A lower bound from overlapping impurity models for an acyclic C₁₄H₁₆ non-Kekulé diradical in the Hubbard model

The molecule is C₁₄H₁₆, with the SMILES [CH2]C(=CC=C)C(=C)C(=C)C([CH2])=CC=C. Its 14 carbons, numbered in that order, have one π orbital each, and the 13 bonds are 1–2–3–4–5, 6–7, 8–9, 10–11, 12–13–14, 2–6, 6–8, 8–10 and 10–12. The Hamiltonian is H = −t Σ hᵢⱼ + U Σ nᵢ↑nᵢ↓, where hᵢⱼ = Σσ (c†ᵢσ cⱼσ + h.c.) hops along a bond. Here t = 1 and U = 2, so energies are in units of t.

We bound E₀, the lowest energy of this finite lattice model with 14 π electrons, by writing H as small impurity models plus free electrons.

Bounds are rounded outwards (lower ones down, upper ones up). Gaps and their percentages come from the printed numbers.

The Hückel levels are ±2.257, ±1.865, ±1.465, ±1.162, ±0.817, ±0.512 and 0 (twice), so 14 free electrons leave an open shell, with two in the two orbitals at 0. The best determinant found, which breaks spin symmetry with |n↑ − n↓| up to 0.65, gives −9.835 and a matrix-product state of bond dimension 320 gives E₀ ≤ −10.689. The difference, 0.854, serves as the correlation energy.

Let P be the spin-summed density matrix of free electrons at a temperature τ. For τ = 0.3, the best of seven tried for single atoms, the chemical potential is 0.00 and the occupations, each rounded from its full value, are over 1.99 (×2), 1.98, 1.96, 1.88, 1.69, 1.00 (×2), 0.31, 0.12, 0.04, 0.02 and under 0.01 (×2). In P, atom i is tied to just one other orbital, its bath fᵢ ∝ Σ Pᵢⱼcⱼ over j ≠ i. Since 2n↑n↓ = (n − 1)² + (n − 1), we take from H, for each atom, the two-orbital piece (nᵢ − 1)² − vΣσ(c†ᵢσfᵢσ + h.c.), with fᵢ normalized. What remains has no interaction, and the lowest energies of all the parts add up to a lower bound, although the fᵢ overlap. A piece's lowest energy is 0.5 − √(0.25 + 4v²). Below, fᵢ is row i of 100P, rounded and without its smallest entries, for the first of the equivalent atoms; v is tuned; and the slack is the piece's mean in the symmetry-averaged trial state less its bound.

atoms | fᵢ ∝ | v | energy ≥ | slack
1, 11 | 68c₂ − 19c₇ − 16c₄ − 8c₈ + 3c₁₁ | 0.24 | −0.1932 | 0.090
2, 10 | 68c₁ + 52c₃ + 40c₆ − 16c₅ − 8c₉ − 4c₁₀ | 0.64 | −0.8742 | 0.057
3, 12 | 59c₄ + 52c₂ − 13c₇ − 6c₈ | 0.3 | −0.2811 | 0.129
4, 13 | 74c₅ + 59c₃ − 16c₁ − 7c₆ + 3c₉ | 0.68 | −0.9490 | 0.045
5, 14 | 74c₄ − 16c₂ + 6c₇ + 3c₈ | 0.26 | −0.2214 | 0.087
6, 8 | 72c₇ + 42c₈ + 40c₂ − 8c₁₁ − 7c₄ − 6c₁₂ + 3c₁₄ | 0.63 | −0.8556 | 0.053
7, 9 | 72c₆ − 22c₉ − 19c₁ − 13c₃ − 8c₁₀ + 6c₅ + 3c₁₃ | 0.22 | −0.1661 | 0.066

The 14 pieces add up to at least −7.0812. H's one-body matrix less theirs has eigenvalues e = ±1.0999, ±0.7875, ±0.4256, ±0.1463, ±0.0090, ±0.0061 and ±0.0006, and the remainder is Σ e(n − 1) over those orbitals. With 14 electrons Σ e(n − 1) is at least −4.951, so E₀ ≥ −4.951 − 7.0812 = −12.0322. The 14 pieces' slacks add up to 1.054, which is 78% of the 1.3432 between this and the upper bound.

With P unrounded, τ sets how far the baths reach. A piece can also be a bond with its baths (orthogonalized to it and each other), any one-body terms and tuned shares of U. Each bound is found and verified in about 0.1 s for atoms and 0.5 s for bonds, and gaps are shares of the correlation energy.

τ | neighbours' share of Σ Pᵢⱼ², i ≠ j | E₀ ≥ from 14 atoms | gap | E₀ ≥ from 13 bonds | gap
0.1 | 90% | −12.180 | 175% | −11.168 | 56%
0.2 | 92% | −12.089 | 164% | −11.170 | 56%
0.3 | 94% | −12.009 | 155% | −11.144 | 53%
0.5 | 97% | −12.025 | 156% | −11.094 | 47%
0.7 | 99% | −12.133 | 169% | −11.081 | 46%
1 | 99% | −12.285 | 187% | −11.104 | 49%
2 | 99.9% | −12.503 | 212% | −11.180 | 57%

At τ = 0.7, the 16 connected triples with their baths (up to six orbitals, 15 s) give E₀ ≥ −10.903, a gap of 25%. Without baths, the bounds and gaps are −16.158 (640%) for atoms, −14.067 (396%) for bonds, −12.329 (192%) for triples and −11.194 (59%) for connected sets of four. At best, −10.903 ≤ E₀ ≤ −10.689. At other U, the best of those temperatures give:

U | best determinant | E₀ ≤ | τ | E₀ ≥ from atoms | gap | τ | E₀ ≥ from bonds | gap
1 | −12.860 | −13.125 | 0.2 | −13.821 | 263% | 0.1 | −13.334 | 79%
4 | −6.015 | −7.353 | 1 | −9.265 | 143% | 1 | −7.849 | 37%
8 | −3.187 | −4.223 | 2 | −5.903 | 162% | 2 | −4.610 | 37%